A sum of squares for two coupled anharmonic coordinates

(a) A particle in two dimensions has H = −∇² + V with V = 2x²y² + y⁴ + 4x² (ħ²/2m = 1). E₀ is its lowest energy. Enclose E₀ between a sum of squares and a Gaussian.
(b) As in (a), with V = 2x²y² + 4y⁴ + 4x².
(c) As in (a), with V = 2x²y² + 9y⁴ + 4x².

Bounds are rounded outwards (lower ones down, upper ones up). Gaps and percentages come from the rounded numbers as printed.

(a) For any real vector field W, H = ΣAᵢ†Aᵢ + U with Aᵢ = ∂ᵢ + Wᵢ and U = V + div W − |W|². So E₀ ≥ min U.

W = (4x/3, 4y/3) has div W = 8/3 and |W|² = 16x²/9 + 16y²/9, so
  U = 2x²y² + y⁴ + 20x²/9 − 16y²/9 + 8/3
    = (y² − 8/9)² + 2x²y² + 20x²/9 + 152/81
and E₀ ≥ 152/81 > 1.87.

W = (2x, y) has div W = 3 and |W|² = 4x² + y², so
  U = 2x²y² + y⁴ − y² + 3
    = (y² − 1/2)² + 2x²y² + 11/4
and E₀ ≥ 11/4 = 2.75.

Upper bound. Let ψ² be Gaussian with variances (α, β) and mean 0, so that its kinetic energy is 1/(4α) + 1/(4β). Here ⟨V⟩ = 2αβ + 3β² + 4α. With α = 1/4 and β = 1/3, E₀ ≤ (1 + 3/4) + (1/6 + 1/3 + 1) = 13/4 = 3.25.

So 2.75 ≤ E₀ ≤ 3.25, a gap of 16% of the zero-point energy. Numerically (uncertified) E₀ ≈ 3.222. On the same scale the lower bounds 1.87 and 2.75 miss it by 42% and 15%, and the upper by 0.87%.

(b) W = (2x, 2y) has div W = 4 and |W|² = 4x² + 4y², so
  U = 2x²y² + 4y⁴ − 4y² + 4
    = 4(y² − 1/2)² + 2x²y² + 3
and E₀ ≥ 3.

W = (2x, 3y/2) has div W = 7/2 and |W|² = 4x² + 9y²/4, so
  U = 2x²y² + 4y⁴ − 9y²/4 + 7/2
    = 4(y² − 9/32)² + 2x²y² + 815/256
and E₀ ≥ 815/256 > 3.18.

Upper bound. Here ⟨V⟩ = 2αβ + 12β² + 4α. With α = 1/4 and β = 3/16, E₀ ≤ (1 + 4/3) + (3/32 + 27/64 + 1) = 739/192 < 3.85.

So 3.18 ≤ E₀ ≤ 3.85, a gap of 18% of the zero-point energy. Numerically (uncertified) E₀ ≈ 3.790. On the same scale the lower bounds 3.00 and 3.18 miss it by 21% and 16%, and the upper by 1.6%.

(c) W = (2x, 2y) has div W = 4 and |W|² = 4x² + 4y², so
  U = 2x²y² + 9y⁴ − 4y² + 4
    = 9(y² − 2/9)² + 2x²y² + 32/9
and E₀ ≥ 32/9 > 3.555.

Upper bound. Here ⟨V⟩ = 2αβ + 27β² + 4α. With α = 1/4 and β = 1/6, E₀ ≤ (1 + 3/2) + (1/12 + 3/4 + 1) = 13/3 < 4.334.

So 3.555 ≤ E₀ ≤ 4.334, a gap of 18% of the zero-point energy. Numerically (uncertified) E₀ ≈ 4.2890. On the same scale the lower bound misses it by 17%, and the upper by 1.0%.